The monomer–dimer gas on a two-dimensional net with coordination 4 and 7

The infinite net has sites A, B and C in each cell (r₁,r₂). The bonds are A–A(0,1), A–B, A–B(0,−1), A–B(0,1), A–C, A–C(0,−1), B–B(0,1), B–C(1,−1), B–C(1,1) and their translates, where a bare letter means cell 0. Dimers cover bonds, no two sharing a site, with activity z = 1/2. Bound the pressure p = lim (ln Z)/N per site.

Bounds are rounded outwards (lower ones down, upper ones up). Gaps and percentages come from the printed numbers.

By Heilmann–Lieb the matching polynomial's roots are real, with squares x ≤ 4(7 − 1) = 24. So p is the mean of g(x) = ½ ln(1 + (1/2)x), whose derivatives alternate in sign. By Godsil, ⟨xᵏ⟩ counts closed walks of length 2k on the tree of self-avoiding paths.

From A, the paths of 1, 2, … steps number 7, 36, 170, 804, 3752, and the closed walks of 2, 4, … steps 7, 7² + 5×6 + 2×3 = 85, 7³ + 2×7×36 + 5×6² + 2×3² + 170 = 1215, then 18777 and 303625.
From B, the paths of 1, 2, … steps number 7, 36, 174, 812, 3762, and the closed walks of 2, 4, … steps 7, 7² + 5×6 + 2×3 = 85, 7³ + 2×7×36 + 5×6² + 2×3² + 174 = 1219, then 18909 and 306765.
From C, the paths of 1, 2, … steps number 4, 24, 130, 606, 2780, and the closed walks of 2, 4, … steps 4, 4² + 4×6 = 40, 4³ + 2×4×24 + 4×6² + 130 = 530, then 7940 and 126818.
With five rings of 3 bonds per cell, the mean first departs from that on the tree of all non-reversing paths at k = 3: 998 − 6×5/3 = 988.

For k = 0, 1, …, the moments mₖ = ⟨xᵏ⟩ begin 1, 6, 70, 988, 45626/3, 245736, 4094292, 209035166/3. The means of (24 − x)xᵏ begin 18, 74, 692, 25510/3, 119272, 1803372.

A Gauss, Radau or Lobatto rule replaces the spectrum by a few weighted nodes with the same moments up to order K, fixing none, one or both ends of x's range as nodes. The others are the roots of a polynomial that is orthogonal under the weight which vanishes at those ends. The rule integrates a Hermite interpolant of g, whose remainder has one sign, so rules with a node at 0 give lower bounds and the others upper bounds.
K = 1: Lobatto gives (3/4) g(0) + (1/4) g(24), so p ≥ 0.320.
   Gauss gives g(6), so p ≤ 0.694.
K = 2: Radau gives (17/35) g(0) + (18/35) g(35/3), so p ≥ 0.494.
   Radau gives (162/179) g(37/9) + (17/179) g(24) ≈ 0.5054 + 0.1218, so p ≤ 0.628.
K = 3: Lobatto gives 0.4203 g(0) + 0.54021 g(346/37) + (257/6504) g(24) ≈ 0 + 0.4690 + 0.0507, so p ≥ 0.519.
   Gauss, from the roots of 17x² − 284x + 514, gives 0.6871 g(2.065) + 0.3129 g(14.64) ≈ 0.2437 + 0.3315, so p ≤ 0.576.
K = 4: Radau, from the roots of 771x² − 16569x + 66347, gives 0.31506 g(0) + 0.46786 g(5.323) + 0.2171 g(16.17) ≈ 0 + 0.3036 + 0.2395, so p ≥ 0.543.
   Radau, from the roots of 5235x² − 76389x + 112787, gives 0.6310 g(1.667) + 0.3529 g(12.93) + 0.01614 g(24) ≈ 0.191 + 0.355 + 0.021, so p ≤ 0.567.
K = 5: Lobatto, from the roots of 338361x² − 6619098x + 23016479, gives 0.2872 g(0) + 0.45433 g(4.5231) + 0.2521 g(15.04) + 0.006394 g(24) ≈ 0 + 0.2686 + 0.2701 + 0.0082, so p ≥ 0.546.
   Gauss, from the roots of 62709x³ − 1647372x² + 10403705x − 9062682, gives 0.5087 g(1.034) + 0.3280 g(8.214) + 0.16334 g(17.023) ≈ 0.1060 + 0.2674 + 0.1840, so p ≤ 0.558.

Gaps are relative to the last row's midpoint, p ≈ 0.553, and K = 9 is skipped.
K | p ≥ | p ≤ | gap/p
6 | 0.5509 | 0.5558 | 0.89%
7 | 0.5516 | 0.5539 | 0.42%
8 | 0.5524 | 0.5536 | 0.22%
10 | 0.55283 | 0.55309 | 0.047%
These rules and 10 exact moments took 1 s. The Mayer series begins 3/2 − 35/8 + 247/12 − 22813/192 ≈ −101.1, with growing terms. Over a range of z, K = 8 gives:
z | p ≥ | p ≤
1/8 | 0.239758 | 0.239764
1/4 | 0.37607 | 0.37619
1/2 | 0.5524 | 0.5536
1 | 0.7645 | 0.7702
2 | 1.004 | 1.024
5 | 1.347 | 1.405

The covered share of the sites is ρ = ⟨zx/(1 + zx)⟩. Its derivatives in x alternate too, and the rules without the top node are Padé approximants. These are the first few.
ρ ≤ 6z/(1 + 6z) = 0.7500
ρ ≥ 18z/(3 + 35z) ≥ 0.4390
ρ ≤ (102z + 514z²)/(17 + 284z + 514z²) ≤ 0.6244
ρ ≥ (4626z + 45444z²)/(771 + 16569z + 66347z²) ≥ 0.5332
ρ ≤ (376254z + 5494602z² + 9062682z³)/(62709 + 1647372z + 10403705z² + 9062682z³) ≤ 0.5833
K = 10 gives 0.5655 ≤ ρ ≤ 0.5672. The Bethe approximation, which ignores rings, gives p ≈ 0.55396, and that lies 0.16% of p above the upper bound.